Checking a proposed bound for an Ising model with transverse fields on some sites on a pentagon

Each site has a spin ½ with Pauli matrices X, Y, Z, and a string is a product of these. A bound on the lowest eigenvalue E₀ is claimed by adding the numbered lines. Is the proof sound, and is the claim true?
  (a) H = −2Z₁Z₂ − 2Z₁Z₅ − 2Z₂Z₃ − 2Z₃Z₄ − 2Z₄Z₅ − 2X₁ − X₂ − X₃
    (1) −2X₁ ≥ −2
    (2) −X₂ − 2Z₂Z₃ ≥ −√5, as these anticommute
    (3) −X₃ − 2Z₃Z₄ ≥ −√5, as these anticommute
    (4) −2Z₁Z₅ ≥ −2
    (5) −2Z₄Z₅ ≥ −2
    Claim: E₀ ≥ −6 − 2√5
  (b) H = −Z₁Z₂ − Z₁Z₅ − Z₂Z₃ − Z₃Z₄ − Z₄Z₅ − 3X₁ − X₃ − X₅
    (1) −3X₁ − Z₁Z₂ ≥ −√10, as these anticommute
    (2) −X₃ − Z₂Z₃ − Z₃Z₄ ≥ −√3, as these anticommute
    (3) −X₅ − Z₁Z₅ ≥ −√2, as these anticommute
    (4) −Z₄Z₅ ≥ −1
    Claim: E₀ ≥ −1 − √2 − √3 − √10
  (c) H = −Z₁Z₂ − Z₁Z₅ − Z₂Z₃ − Z₃Z₄ − Z₄Z₅ − 3X₃ − X₄
    (1) −Z₁Z₂ ≥ −1
    (2) −3X₃ − Z₂Z₃ ≥ −√10, as these anticommute
    (3) −X₄ − Z₃Z₄ ≥ −√2, as these anticommute
    (4) −Z₁Z₅ ≥ −1
    (5) −Z₄Z₅ ≥ −1
    Claim: E₀ ≥ −3 − √2 − √10

Proved bounds are rounded outwards (lower ones down, upper ones up). Percentages come from the rounded numbers as printed.

(a) Line by line:
(1) (−2X₁)² = 4, so the minimum is −2.
(2) (−X₂ − 2Z₂Z₃)² = 5, so the minimum is −√5.
(3) (−X₃ − 2Z₃Z₄)² = 5, so the minimum is −√5.
(4) (−2Z₁Z₅)² = 4, so the minimum is −2.
(5) (−2Z₄Z₅)² = 4, so the minimum is −2.
The left sides add up to H − (−2Z₁Z₂), not to H. With the missing term bounded by its size, the argument proves only E₀ ≥ −2 − √5 − √5 − 2 − 2 − 2 = −8 − 2√5 ≥ −12.4722, against the claimed −6 − 2√5 ≈ −10.4721.

For an upper bound, take these blocks side by side (unnormalized, with Z = 1 on ↑):
  |↑↓⟩ + 4|↓↓⟩ on sites 1 and 5, with ⟨X₁⟩ = 8/17, ⟨Z₁⟩ = −15/17, ⟨Z₅⟩ = −1, ⟨Z₁Z₅⟩ = 15/17
  |↑↓↓⟩ + |↓↑↓⟩ + 7|↓↓↓⟩ on sites 2, 3 and 4, with ⟨X₂⟩ = ⟨X₃⟩ = 14/51, ⟨Z₂⟩ = −49/51, ⟨Z₄⟩ = −1, ⟨Z₂Z₃⟩ = 47/51, ⟨Z₃Z₄⟩ = 49/51
A term's mean is the product of its parts' means in the blocks. This gives ⟨H⟩ = −2·(−15/17)·(−49/51) − 2·(15/17) − 2·(47/51) − 2·(49/51) − 2·(−1)·(−1) − 2·(8/17) − 14/51 − 14/51 = −9290/867 ≤ −10.7151. That is below the claimed bound, so the claim is false.

Hence −12.4722 ≤ E₀ ≤ −10.7151, a gap of 16% of the trial energy's depth below the spectrum's mean (at 0). Numerically (uncertified) E₀ ≈ −10.7357, so the lower bound has 99% of the slack.

(b) Line by line:
(1) (−3X₁ − Z₁Z₂)² = 10, so the minimum is −√10.
(2) Z₂Z₃ and Z₃Z₄ commute, and leave the cross term 2(−Z₂Z₃)(−Z₃Z₄) = 2Z₂Z₄. The square is 3 + 2Z₂Z₄, so the minimum is −√5, not −√3.
(3) (−X₅ − Z₁Z₅)² = 2, so the minimum is −√2.
(4) (−Z₄Z₅)² = 1, so the minimum is −1.
The left sides add up to H. With line (2) corrected, the argument proves only E₀ ≥ −√10 − √5 − √2 − 1 = −1 − √2 − √5 − √10 ≥ −7.8126, against the claimed −1 − √2 − √3 − √10 ≈ −7.3085.

For an upper bound, take these blocks side by side:
  |↑↑⟩ + 2|↑↓⟩ + |↓↑⟩ + 4|↓↓⟩ on sites 1 and 5, with ⟨X₁⟩ = 9/11, ⟨Z₁⟩ = −6/11, ⟨X₅⟩ = ⟨Z₁Z₅⟩ = 6/11, ⟨Z₅⟩ = −9/11
  |↓↑↓⟩ + 4|↓↓↓⟩ on sites 2, 3 and 4, with ⟨Z₂⟩ = ⟨Z₄⟩ = −1, ⟨X₃⟩ = 8/17, ⟨Z₂Z₃⟩ = ⟨Z₃Z₄⟩ = 15/17
This gives ⟨H⟩ = −(−6/11)·(−1) − 6/11 − 15/17 − 15/17 − (−1)·(−9/11) − 3·(9/11) − 8/17 − 6/11 = −1336/187 ≤ −7.1443. That does not contradict the claim.

On any set of mutually anticommuting strings P, Σ⟨P⟩² ≤ 1, because the operator Σ⟨P⟩P has the mean Σ⟨P⟩² and squares to that same number. These inequalities can be added with weights. The weighted sets
  5 × {Z₁Z₂, X₁}
  3 × {Z₂Z₃, X₃}
  3 × {Z₃Z₄, X₃}
  5 × {Z₁Z₅, X₁}
  4 × {Z₄Z₅, X₅}
add up to 5⟨Z₁Z₂⟩² + 5⟨Z₁Z₅⟩² + 3⟨Z₂Z₃⟩² + 3⟨Z₃Z₄⟩² + 4⟨Z₄Z₅⟩² + 10⟨X₁⟩² + 6⟨X₃⟩² + 4⟨X₅⟩² ≤ 20. By Cauchy–Schwarz, with each squared coupling divided by its coefficient in that sum,
  ⟨H⟩² ≤ 20·(1/5 + 1/5 + 1/3 + 1/3 + 1/4 + 9/10 + 1/6 + 1/4) = 158/3,
so E₀ ≥ −7.2572. The claim is true, though its proof was not sound.

Hence −7.2572 ≤ E₀ ≤ −7.1443, a gap of 1.6% of the trial energy's depth below the spectrum's mean (at 0). Numerically E₀ ≈ −7.1644, so the lower bound has 82% of the slack.

(c) Line by line:
(1) (−Z₁Z₂)² = 1, so the minimum is −1.
(2) (−3X₃ − Z₂Z₃)² = 10, so the minimum is −√10.
(3) (−X₄ − Z₃Z₄)² = 2, so the minimum is −√2.
(4) (−Z₁Z₅)² = 1, so the minimum is −1.
(5) (−Z₄Z₅)² = 1, so the minimum is −1.
The left sides add up to H. So the proof is sound, and E₀ ≥ −3 − √2 − √10 ≥ −7.5765.

For an upper bound, take these blocks side by side:
  |↓↓⟩ on sites 1 and 5, with ⟨Z₁⟩ = ⟨Z₅⟩ = −1, ⟨Z₁Z₅⟩ = 1
  |↓↑↑⟩ + 2|↓↑↓⟩ + |↓↓↑⟩ + 4|↓↓↓⟩ on sites 2, 3 and 4, with ⟨Z₂⟩ = −1, ⟨X₃⟩ = 9/11, ⟨X₄⟩ = ⟨Z₂Z₃⟩ = ⟨Z₃Z₄⟩ = 6/11, ⟨Z₄⟩ = −9/11
This gives ⟨H⟩ = −(−1)·(−1) − 1 − 6/11 − 6/11 − (−9/11)·(−1) − 3·(9/11) − 6/11 = −76/11 ≤ −6.9090.

Hence −7.5765 ≤ E₀ ≤ −6.9090, a gap of 9.7% of the trial energy's depth below the spectrum's mean (at 0). Numerically E₀ ≈ −6.9283, so the lower bound has 97% of the slack.